Order of two Bloch levels at H in a body-centred cubic lattice with space group Im3̄m

A particle in the infinite continuum has H = −∇² + V, with

V = −0.8 C₁
C₁ = cos 2x cos y cos z + cyclic

Lengths are in units of a/2π and energies of (2πħ/a)²/2m, for a cube of side a. Reciprocal vectors G = (h, j, l) have integer entries with h + j + l even, and |G|² = h² + j² + l².

At Bloch vector k = (1, 0, 0), sector A is even under (x, y, z) → (x, z, y) and (x, −y, z), and odd under (−x, y, z). Sector B is even under (−x, y, z), (−y, −x, z) and (z, y, x). Bound their lowest levels, E_A and E_B, and Δ = E_B − E_A. “+ cyclic” adds the two images, under x → y → z → x, of all the terms before it in its sum.

Bounds are rounded outwards (lower ones down, upper ones up). Percentages, and bounds on Δ for this V, come from the printed numbers.

Term by term, V ≥ v = −(0.8×3) = −2.4.

Sector A has symmetrized waves of kinetic energy 1, 3, 5, …, of which twelve are needed.

function | kinetic energy t | mean square
f₁ = sin x | 1 | 1/2
f₂ = sin x cos y cos z | 3 | 1/8
f₃ = sin 2x cos y + sin 2x cos z | 5 | 1/2
f₄ = sin x cos 2y + sin x cos 2z | 5 | 1/2
f₅ = sin 3x | 9 | 1/2
f₆ = sin 2x cos 2y cos z + sin 2x cos y cos 2z | 9 | 1/4
f₇ = sin x cos 2y cos 2z | 9 | 1/8
f₈ = sin 3x cos y cos z | 11 | 1/8
f₉ = sin 3x cos 2y + sin 3x cos 2z | 13 | 1/2
f₁₀ = sin 2x cos 3y + sin 2x cos 3z | 13 | 1/2
f₁₁ = sin 3x cos 2y cos 2z | 17 | 1/8
f₁₂ = sin 2x cos 3y cos 2z + sin 2x cos 2y cos 3z | 17 | 1/4

C₁f₁ = −(1/2) f₂ + (1/2) f₆ + (1/2) f₈
Vf₁ = 0.4 f₂ − 0.4 f₆ − 0.4 f₈
C₁f₂ = −(1/8) f₁ + (1/8) f₃ − (1/8) f₄ + (1/8) f₅ + (1/8) f₆ − (1/8) f₇ + (1/8) f₉ + (1/8) f₁₀ + (1/8) f₁₁ + (1/8) f₁₂
Vf₂ = 0.1 f₁ − 0.1 f₃ + 0.1 f₄ − 0.1 f₅ − 0.1 f₆ + 0.1 f₇ − 0.1 f₉ − 0.1 f₁₀ − 0.1 f₁₁ − 0.1 f₁₂

So f₁ has energy θ = 1, and squared couplings (after normalization) w₂ = 0.4²/4 = 0.04, w₆ = 0.4²/2 = 0.08 and w₈ = 0.4²/4 = 0.04. Orthogonal to f₁ and f₂, H ≥ t + v ≥ 5 − 2.4 = 2.6. So E = 0.961 is a lower bound if the Schur complement of H − E on f₁ and f₂ is nonnegative. Each other function lowers that by at most the product of its couplings over t + v − E, which leaves 1/2 × [[a, b], [b, c]], with
a = 0.039 − 0.08/5.639 − 0.04/7.639 ≥ 0.0195
c = 0.50975 − 0.02/1.639 − 0.0175/5.639 − 0.02/9.639 − 0.0075/13.639 ≥ 0.4918
|b| = |0.1 − 0.02/5.639| ≤ 0.0965
As a > 0 and ac ≥ b², E_A ≥ 0.961. From above, f₁ + u f₂ has energy (1 + 0.2 u + 0.75 u²)/(1 + 0.25 u²), and u = −0.2 gives E_A ≤ 0.981.

Sector B starts at t = 1, 3, 5, …, of which eight are needed.

function | t | mean square
g₁ = cos x + cos y + cos z | 1 | 3/2
g₂ = cos x cos y cos z | 3 | 1/8
g₃ = cos 2x cos y + cos 2x cos z + cyclic | 5 | 3/2
g₄ = cos 3x + cos 3y + cos 3z | 9 | 3/2
g₅ = cos 2x cos 2y cos z + cyclic | 9 | 3/8
g₆ = cos 3x cos y cos z + cyclic | 11 | 3/8
g₇ = cos 3x cos 2y + cos 3x cos 2z + cyclic | 13 | 3/2
g₈ = cos 3x cos 2y cos 2z + cyclic | 17 | 3/8

C₁g₁ = (3/2) g₂ + (1/2) g₃ + g₅ + (1/2) g₆
Vg₁ = −1.2 g₂ − 0.4 g₃ − 0.8 g₅ − 0.4 g₆
C₁g₂ = (1/8) g₁ + (1/8) g₃ + (1/8) g₄ + (1/8) g₅ + (1/8) g₇ + (1/8) g₈
Vg₂ = −0.1 g₁ − 0.1 g₃ − 0.1 g₄ − 0.1 g₅ − 0.1 g₇ − 0.1 g₈

Here θ = 1, and w₂ = 1.2²/12 = 0.12, w₃ = 0.4² = 0.16, w₅ = 0.8²/4 = 0.16 and w₆ = 0.4²/4 = 0.04. Keeping g₁ and g₂, with E = 0.788 below 5 − 2.4:
a = 0.212 − 0.16/1.812 − 0.16/5.812 − 0.04/7.812 ≥ 0.091
c = 553/3000 − 0.01/1.812 − 0.0125/5.812 − 0.01/9.812 − 0.0025/13.812 ≥ 0.1754
|b| = |−0.1 − 0.04/1.812 − 0.02/5.812| ≤ 0.1256
As a > 0 and ac ≥ b², E_B ≥ 0.788. From above, g₁ + u g₂ has energy (1 − 0.2 u + 0.25 u²)/(1 + (1/12) u²), and u = 0.58 gives E_B ≤ 0.942.

So far −0.193 ≤ Δ ≤ −0.019, which already puts B lower. Now let P project on a sector's n functions of least kinetic energy, listed above or not. Ritz's upper bound ignores the rest. Schur's lower bound keeps the couplings to them, but lowers V to −2.4 among them. Aronszajn's lowers W = V + 2.4 ≥ 0 to WP(PWP)⁻¹PW, and also bounds the second level, which Temple's inequality needs.

sector | n | Ritz (upper) | Schur | Aronszajn | Temple | (upper − best lower)/splitting | time
A | 1 | 1.00 | 0.51 | 0.52 | −1.37 | 420% | 4 ms
A | 4 | 0.981 | 0.961 | 0.962 | 0.922 | 17% | 4 ms
A | 9 | 0.966859 | 0.966772 | 0.966773 | 0.966317 | 0.075% | 4 ms
A | 20 | 0.9667961 | 0.9667868 | 0.9667869 | 0.9666897 | 0.0081% | 4 ms
A | 47 | 0.96678769 | 0.96678768 | 0.96678768 | 0.96678764 | 8.8×10⁻⁶% | 7 ms
B | 1 | 1.00 | 0.37 | 0.41 | −3.71 | 517% | 4 ms
B | 3 | 0.887 | 0.841 | 0.843 | 0.753 | 39% | 5 ms
B | 7 | 0.85315 | 0.85249 | 0.85250 | 0.84856 | 0.57% | 5 ms
B | 17 | 0.8525662 | 0.8525650 | 0.8525650 | 0.8525488 | 0.0011% | 5 ms

Hence −0.11422269 ≤ Δ ≤ −0.11422148, and B is lower. Among all the levels at this k (uncertified), E_A is shared by bands 4 to 6 and E_B is band 1.

First-order perturbation theory gives Δ = 0, missing the splitting. Second order gives 1 − 0.04/2 − 0.08/8 − 0.04/10 ≈ 0.96600 for A, which is provably too low, by about 0.69% of |Δ|. For B it gives 1 − 0.12/2 − 0.16/4 − 0.16/8 − 0.04/10 ≈ 0.87600, which is provably too high, by about 21% of |Δ|.

With λV in place of V, the two unrounded second-order sums predict Δ ≈ −0.09 λ².

λ | predicted | certified Δ
−1 | −0.0900 | [−0.0684, −0.0683]
0.25 | −0.00563 | [−0.00601, −0.00600]
0.5 | −0.0225 | [−0.0256, −0.0255]
1 | −0.0900 | [−0.115, −0.114]
2 | −0.360 | [−0.527, −0.526]
4 | −1.44 | [−2.13, −2.12]